A lower bound worked in full for cyclic CH₄SSi with Si–H at 2.5 Å, (4e, 4o)

The model geometry is Cs, with these bond lengths in Å: C–S 1.87; Si–C 1.85; Si–S 2.10; C–H1, C–H2 1.09; Si–H3, Si–H4 1.48. Angles: H1–C–Si 120°, H3–Si–C 119°. Dihedrals: S–C–Si–H3 107°, H1–C–Si–S 105°. From there Si–H3 and Si–H4 are set to 2.5 Å, the pieces moving rigidly. H is the Coulomb Hamiltonian of 4 electrons in the 4 natural orbitals of a ¹A′ CASSCF/cc-pVDZ solution, with 18 inner orbitals (14 a′, 4 a″) kept full.

Orbitals (Cs labels; main atomic weights):
1 (a′): σ(Si–H); Si 3s 36%, H3/H4 1s 30%, Si 3p 28%
2 (a″): σ(Si–H); H3/H4 1s 74%, Si 3p 24%
3 (a′): σ*(Si–H); H3/H4 1s 70%, Si 3s 18%
4 (a″): σ*(Si–H); Si 3p 64%, H3/H4 1s 26%

With E_pq = Σ_σ a†_pσ a_qσ, and leaving out the constant energy of the nuclei and inner orbitals, H = Σ h_pq E_pq + ½ Σ (pq|rs)(E_pq E_rs − δ_qr E_ps). The integrals below, rounded to whole millihartrees (mEh), define this finite model, whose lower bounds say nothing about the continuum. Those not related to them by permutation symmetry are zero.
h₁₁ = −1257, h₂₂ = −1135, h₃₃ = −1054, h₄₄ = −943, h₁₃ = 40, h₂₄ = −23
(11|11) = 335, (22|22) = 320, (33|33) = 333, (44|44) = 346, (11|22) = 284, (11|33) = 299, (11|44) = 324, (22|33) = 320, (22|44) = 293, (33|44) = 304
(12|12) = 92, (13|13) = 77, (14|14) = 47, (23|23) = 128, (24|24) = 68, (34|34) = 91
(11|13) = −41, (11|24) = 25, (12|14) = 4, (12|23) = 90, (12|34) = −87, (13|22) = 39, (13|24) = −65, (13|33) = 27, (13|44) = −29, (14|23) = −39, (22|24) = −39, (23|34) = −92, (24|33) = −39, (24|44) = 25

Enclose its lowest singlet energy E by a trial state and a certificate short enough to check.

Energy bounds are rounded outwards (lower ones down, upper ones up), and floors on eigenvalues and the certificate's constant are rounded down. Gaps come from the printed energies.

The determinant Φ with occupations |2200⟩ has E₀ = 2h₁₁ + 2h₂₂ + (11|11) + (22|22) + 4(11|22) − 2(12|12) = −3177. These orthogonal functions have its spin:
E₃₂²Φ/2, with coupling to Φ (23|23) = 128, lies −2h₂₂ + 2h₃₃ − (22|22) + (33|33) − 4(11|22) + 4(11|33) + 2(12|12) − 2(13|13) = 265 above it
E₃₁E₄₂Φ, with squared norm 4 and coupling to Φ 4(13|24) − 2(14|23) = −182
E₄₁²Φ/2, with coupling to Φ (14|14) = 47
E₃₁²E₄₂²Φ/4, with coupling to Φ 0
E₃₁Φ, with squared norm 2 and coupling to Φ 2h₁₃ + 2(11|13) − 2(12|23) + 4(13|22) = −26
On Φ and these, H − E₀ has the lower triangle [0; 128, 265; −182, 252, 2312; 47, 0, 252, 723; 0, 47, −182, 128, 896; −26, −180, −128, 0, 0, 560]. The coefficients 1, −0.49, 0.13, −0.11, 0.06, −0.06 give E ≤ −3177 − 118.4824/1.3306 ≤ −3266.04. Full CI, which is numerically exact, gives E ≤ −3283.660, so the correlation energy E₀ − E is 106.660 mEh.

On 4 electrons, H is a sum over pairs of K = (h + h′)/3 + v, where h and h′ act on the pair's two electrons and v is their repulsion. A singlet has on average 3 singlet and 3 triplet pairs. Each costs at least K's lowest eigenvalue for its spin (the D condition). The normalized pair 11 has 2×(−1257)/3 + 335 = −503.0, and 12 has (−1257 − 1135)/3 + 284 ± 92. Here are K's blocks, as rounded lower triangles, each with a floor on its eigenvalues that was proved by exact elimination.
Singlet 11, 13, 22, 24, 33, 44: [−503.0; −39.1, −394.3; 92.0, 127.3, −436.7; 5.7, −126.0, −66.0, −331.7; 77.0, 57.0, 128.0, −130.1, −369.7; 47.0, 0, 68.0, 24.5, 91.0, −282.7] ≥ −624.3
Singlet 12, 14, 23, 34: [−421.3; 21.3, −362.3; 142.3, −152.0, −281.7; −104.0, −15.7, −138.7, −270.7] ≥ −570.1
Triplet 12, 14, 23, 34: [−605.3; 13.3, −456.3; 37.7, −22.0, −537.7; −26.0, −15.7, −45.3, −452.7] ≥ −624.9
Triplet 13, 24: [−548.3; −48.0, −467.7] ≥ −570.7
So E ≥ −3×624.3 − 3×624.9 = −3747.6, a gap of 435% of the correlation energy.

Holes give the Q condition. The full shell has the Fock elements F₁₁ = −1257 + 335 + 2×284 − 92 + 2×299 − 77 + 2×324 − 47 = 676, F₂₂ = −1135 + 320 + 2×284 − 92 + 2×320 − 128 + 2×293 − 68 = 691, F₃₃ = −1054 + 333 + 2×299 − 77 + 2×320 − 128 + 2×304 − 91 = 829, F₄₄ = −943 + 346 + 2×324 − 47 + 2×293 − 68 + 2×304 − 91 = 1039, F₁₃ = −44 and F₂₄ = 23, and the energy tr(h + F) = −1154. Its 4 holes have −F for h and the same repulsion, and form 3 singlet and 3 triplet pairs.
Singlet 11, 13, 22, 24, 33, 44: [−115.7; −37.2, −125.7; 92.0, 127.3, −140.7; 5.7, −126.0, −66.0, −215.7; 77.0, 58.9, 128.0, −130.1, −219.7; 47.0, 0, 68.0, 24.5, 91.0, −346.7] ≥ −434.4
Singlet 12, 14, 23, 34: [−79.7; 21.3, −200.7; 143.7, −152.0, −58.7; −104.0, −14.3, −138.7, −227.7] ≥ −370.4
Triplet 12, 14, 23, 34: [−263.7; 13.3, −294.7; 36.3, −22.0, −314.7; −26.0, −14.3, −45.3, −409.7] ≥ −431.7
Triplet 13, 24: [−279.7; −48.0, −351.7] ≥ −375.7
So E ≥ −1154 − 3×434.4 − 3×431.7 = −3752.3, a gap of 439%.

Subtracting squares first does better. Let γ_pq = ⟨E_pq⟩ and Γ_pq,rs = Σ_στ ⟨a†_pσ a†_qτ a_sτ a_rσ⟩ = Γ_qp,sr = Γ_rs,pq in a real state, so that ⟨H⟩ = Σ h_pq γ_pq + ½ Σ (pr|qs) Γ_pq,rs. ‖B‖² is ⟨B†B⟩ summed over any spin components, P†_pq = a†_p↑a†_q↓ + a†_q↑a†_p↓ (one term if p = q), and σ_pq = a†_p σ a_q with Pauli's matrices.
s₁ = ‖P†₂₃ + 0.91P†₁₂ − 0.28P†₃₄‖² = 3.813 − 0.8281γ₁₁ − 1.8281γ₂₂ − 1.0784γ₃₃ − 0.0784γ₄₄ − 1.82γ₁₃ + 0.56γ₂₄ + 0.8281Γ₁₂,₁₂ + 0.8281Γ₁₂,₂₁ + Γ₂₃,₂₃ + Γ₂₃,₃₂ + 0.0784Γ₃₄,₃₄ + 0.0784Γ₃₄,₄₃ + 1.82Γ₁₂,₂₃ + 1.82Γ₁₂,₃₂ − 0.5096Γ₁₂,₃₄ − 0.5096Γ₁₂,₄₃ − 0.56Γ₂₃,₃₄ − 0.56Γ₂₃,₄₃
s₂ = ‖P†₁₁ + 0.73P†₂₂ + 0.43P†₃₃ + 0.22P†₄₄‖² = 1.7662 − γ₁₁ − 0.5329γ₂₂ − 0.1849γ₃₃ − 0.0484γ₄₄ + 0.5Γ₁₁,₁₁ + 0.26645Γ₂₂,₂₂ + 0.09245Γ₃₃,₃₃ + 0.0242Γ₄₄,₄₄ + 0.73Γ₁₁,₂₂ + 0.43Γ₁₁,₃₃ + 0.22Γ₁₁,₄₄ + 0.3139Γ₂₂,₃₃ + 0.1606Γ₂₂,₄₄ + 0.0946Γ₃₃,₄₄
s₃ = ‖E₃₄ − 0.82E₁₂ − 0.34E₂₁ + 0.3E₄₃‖² = 0.1156γ₁₁ + 0.6724γ₂₂ + 0.09γ₃₃ + γ₄₄ + 0.788Γ₁₂,₂₁ + 1.09Γ₃₄,₄₃ + 0.5576Γ₁₁,₂₂ − 1.172Γ₁₃,₂₄ − 1.844Γ₁₄,₂₃ + 0.6Γ₃₃,₄₄
s₄ = ‖P†₂₂ + 0.74P†₁₃ + 0.43P†₃₃ − 0.37P†₂₄‖² = 2.5539 − 0.5476γ₁₁ − 1.1369γ₂₂ − 0.7325γ₃₃ − 0.1369γ₄₄ − 0.6364γ₁₃ + 0.74γ₂₄ + 0.5476Γ₁₃,₁₃ + 0.5476Γ₁₃,₃₁ + 0.5Γ₂₂,₂₂ + 0.1369Γ₂₄,₂₄ + 0.1369Γ₂₄,₄₂ + 0.09245Γ₃₃,₃₃ + 1.48Γ₁₃,₂₂ − 0.5476Γ₁₃,₂₄ + 0.6364Γ₁₃,₃₃ − 0.5476Γ₁₃,₄₂ − 0.74Γ₂₂,₂₄ + 0.43Γ₂₂,₃₃ − 0.3182Γ₂₄,₃₃
s₅ = ‖E₁₃ − 0.87E₂₄ + 0.38E₃₁ − 0.35E₄₂‖² = 0.1444γ₁₁ + 0.1225γ₂₂ + γ₃₃ + 0.7569γ₄₄ + 1.1444Γ₁₃,₃₁ + 0.8794Γ₂₄,₄₂ + 0.76Γ₁₁,₃₃ − 1.3612Γ₁₂,₃₄ − 2.006Γ₁₄,₃₂ + 0.609Γ₂₂,₄₄
s₆ = ‖E₁₄ + 0.42E₂₃ − 0.32E₄₃ + 0.29E₁₂‖² = 0.0841γ₂₂ + 0.2788γ₃₃ + γ₄₄ + 0.58γ₂₄ + 0.0841Γ₁₂,₂₁ + Γ₁₄,₄₁ + 0.1764Γ₂₃,₃₂ + 0.1024Γ₃₄,₄₃ + 0.58Γ₁₂,₄₁ + 0.2436Γ₁₃,₂₂ − 0.1856Γ₁₃,₂₄ + 0.84Γ₁₃,₄₂ − 0.64Γ₁₃,₄₄ − 0.2688Γ₂₃,₃₄
s₇ = ‖σ₁₄ − 0.33σ₂₁ + 0.17σ₃₂ − 0.13σ₄₁‖² = 0.3774γ₁₁ + 0.0867γ₂₂ + 3γ₄₄ − 0.2178Γ₁₂,₁₂ − 0.1089Γ₁₂,₂₁ − 2.0338Γ₁₄,₁₄ − 1.0169Γ₁₄,₄₁ − 0.0578Γ₂₃,₂₃ − 0.0289Γ₂₃,₃₂ + 1.98Γ₁₁,₂₄ + 0.78Γ₁₁,₄₄ − 0.1716Γ₁₂,₁₄ − 0.68Γ₁₂,₃₄ − 0.0858Γ₁₂,₄₁ − 0.34Γ₁₂,₄₃ + 0.3366Γ₁₃,₂₂ + 0.0884Γ₁₃,₂₄ + 0.0442Γ₁₃,₄₂

In ⟨H⟩ − 78.4s₁ − 63s₂ − 51s₃ − 97.1s₄ − 28s₅ − 23s₆ − 12s₇, these coefficients change:
constant: −3.813×78.4 − 1.7662×63 − 2.5539×97.1 ≥ −658.2
γ₁₁: −1257 + 0.8281×78.4 + 63 − 0.1156×51 + 0.5476×97.1 − 0.1444×28 − 0.3774×12 ≈ −1090.37
γ₂₂: −1135 + 1.8281×78.4 + 0.5329×63 − 0.6724×51 + 1.1369×97.1 − 0.1225×28 − 0.0841×23 − 0.0867×12 ≈ −888.41
γ₃₃: −1054 + 1.0784×78.4 + 0.1849×63 − 0.09×51 + 0.7325×97.1 − 28 − 0.2788×23 ≈ −925.68
γ₄₄: −943 + 0.0784×78.4 + 0.0484×63 − 51 + 0.1369×97.1 − 0.7569×28 − 23 − 3×12 ≈ −1051.7
γ₁₃: 80 + 1.82×78.4 + 0.6364×97.1 ≈ 284.48
γ₂₄: −46 − 0.56×78.4 − 0.74×97.1 − 0.58×23 ≈ −175.1
Γ₁₁,₁₁: 167.5 − 0.5×63 = 136
Γ₁₂,₁₂: 284 − 0.8281×78.4 + 0.2178×12 ≈ 221.69
Γ₁₂,₂₁: 92 − 0.8281×78.4 − 0.788×51 − 0.0841×23 + 0.1089×12 ≈ −13.74
Γ₁₃,₁₃: 299 − 0.5476×97.1 ≈ 245.83
Γ₁₃,₃₁: 77 − 0.5476×97.1 − 1.1444×28 ≈ −8.22
Γ₁₄,₁₄: 324 + 2.0338×12 ≈ 348.41
Γ₁₄,₄₁: 47 − 23 + 1.0169×12 ≈ 36.2
Γ₂₂,₂₂: 160 − 0.26645×63 − 0.5×97.1 ≈ 94.66
Γ₂₃,₂₃: 320 − 78.4 + 0.0578×12 ≈ 242.29
Γ₂₃,₃₂: 128 − 78.4 − 0.1764×23 + 0.0289×12 ≈ 45.89
Γ₂₄,₂₄: 293 − 0.1369×97.1 ≈ 279.71
Γ₂₄,₄₂: 68 − 0.1369×97.1 − 0.8794×28 ≈ 30.08
Γ₃₃,₃₃: 166.5 − 0.09245×63 − 0.09245×97.1 ≈ 151.7
Γ₃₄,₃₄: 304 − 0.0784×78.4 ≈ 297.85
Γ₃₄,₄₃: 91 − 0.0784×78.4 − 1.09×51 − 0.1024×23 ≈ 26.91
Γ₄₄,₄₄: 173 − 0.0242×63 ≈ 171.48
Γ₁₁,₂₂: 92 − 0.73×63 − 0.5576×51 ≈ 17.57
Γ₁₁,₂₄: 8 − 1.98×12 = −15.76
Γ₁₁,₃₃: 77 − 0.43×63 − 0.76×28 = 28.63
Γ₁₁,₄₄: 47 − 0.22×63 − 0.78×12 = 23.78
Γ₁₂,₁₄: 50 + 0.1716×12 ≈ 52.06
Γ₁₂,₂₃: 180 − 1.82×78.4 ≈ 37.31
Γ₁₂,₃₂: 78 − 1.82×78.4 ≈ −64.69
Γ₁₂,₃₄: −130 + 0.5096×78.4 + 1.3612×28 + 0.68×12 ≈ −43.77
Γ₁₂,₄₁: 8 − 0.58×23 + 0.0858×12 ≈ −4.31
Γ₁₂,₄₃: −78 + 0.5096×78.4 + 0.34×12 ≈ −33.97
Γ₁₃,₂₂: 180 − 1.48×97.1 − 0.2436×23 − 0.3366×12 = 26.65
Γ₁₃,₂₄: −174 + 1.172×51 + 0.5476×97.1 + 0.1856×23 − 0.0884×12 ≈ −57.85
Γ₁₃,₃₃: 54 − 0.6364×97.1 ≈ −7.79
Γ₁₃,₄₂: −78 + 0.5476×97.1 − 0.84×23 − 0.0442×12 ≈ −44.68
Γ₁₃,₄₄: 0.64×23 = 14.72
Γ₁₄,₂₃: −174 + 1.844×51 ≈ −79.96
Γ₁₄,₃₂: −130 + 2.006×28 ≈ −73.83
Γ₂₂,₂₄: −78 + 0.74×97.1 ≈ −6.15
Γ₂₂,₃₃: 128 − 0.3139×63 − 0.43×97.1 ≈ 66.47
Γ₂₂,₄₄: 68 − 0.1606×63 − 0.609×28 ≈ 40.83
Γ₂₃,₃₄: −184 + 0.56×78.4 + 0.2688×23 ≈ −133.91
Γ₂₃,₄₃: −78 + 0.56×78.4 ≈ −34.1
Γ₂₄,₃₃: −184 + 0.3182×97.1 ≈ −153.1
Γ₃₃,₄₄: 91 − 0.0946×63 − 0.6×51 ≈ 54.44
Sharing each, unrounded, among its equal moments gives new integrals, and a new K.
Singlet 11, 13, 22, 24, 33, 44: [−454.92; 9.07, −434.41; 17.57, 18.84, −402.94; −11.14, −51.26, −45.62, −336.91; 28.63, 61.54, 66.47, −108.26, −313.72; 23.78, 10.41, 40.83, −5.92, 54.44, −358.19] ≥ −463.33
Singlet 12, 14, 23, 34: [−451.64; −5.31, −329.42; 33.73, −76.89, −316.51; −38.87, 18.41, −113.19, −334.37] ≥ −463.36
Triplet 12, 14, 23, 34: [−424.16; −1.00, −401.82; 3.59, −3.06, −408.29; −4.90, 18.41, −20.73, −388.18] ≥ −424.98
Triplet 13, 24: [−417.97; −6.58, −397.08] ≥ −419.88
So E ≥ −658.2 − 3×463.36 − 3×424.98 = −3323.22, a gap of 37%, and with the short trial state −3323.22 ≤ E ≤ −3266.04.

What each square buys, with the weights optimized afresh each time:
square | E ≥ with those up to it | E ≥ with all but it
s₁ | −3530 | −3476.7
s₂ | −3471.7 | −3378.5
s₃ | −3412.0 | −3418.8
s₄ | −3397.8 | −3394.6
s₅ | −3343.7 | −3386.2
s₆ | −3332.4 | −3336.0
s₇ | −3322.5 | −3332.4

A semidefinite program over all squares of aa, a†a† and a†a (DQG) certifies −3285.414 (a gap of 1.6%, in 0.01 s). Adding T1 and T2′, the sums of two squares of cubic operators whose three-electron terms cancel, gives −3283.661 (exact but for rounding).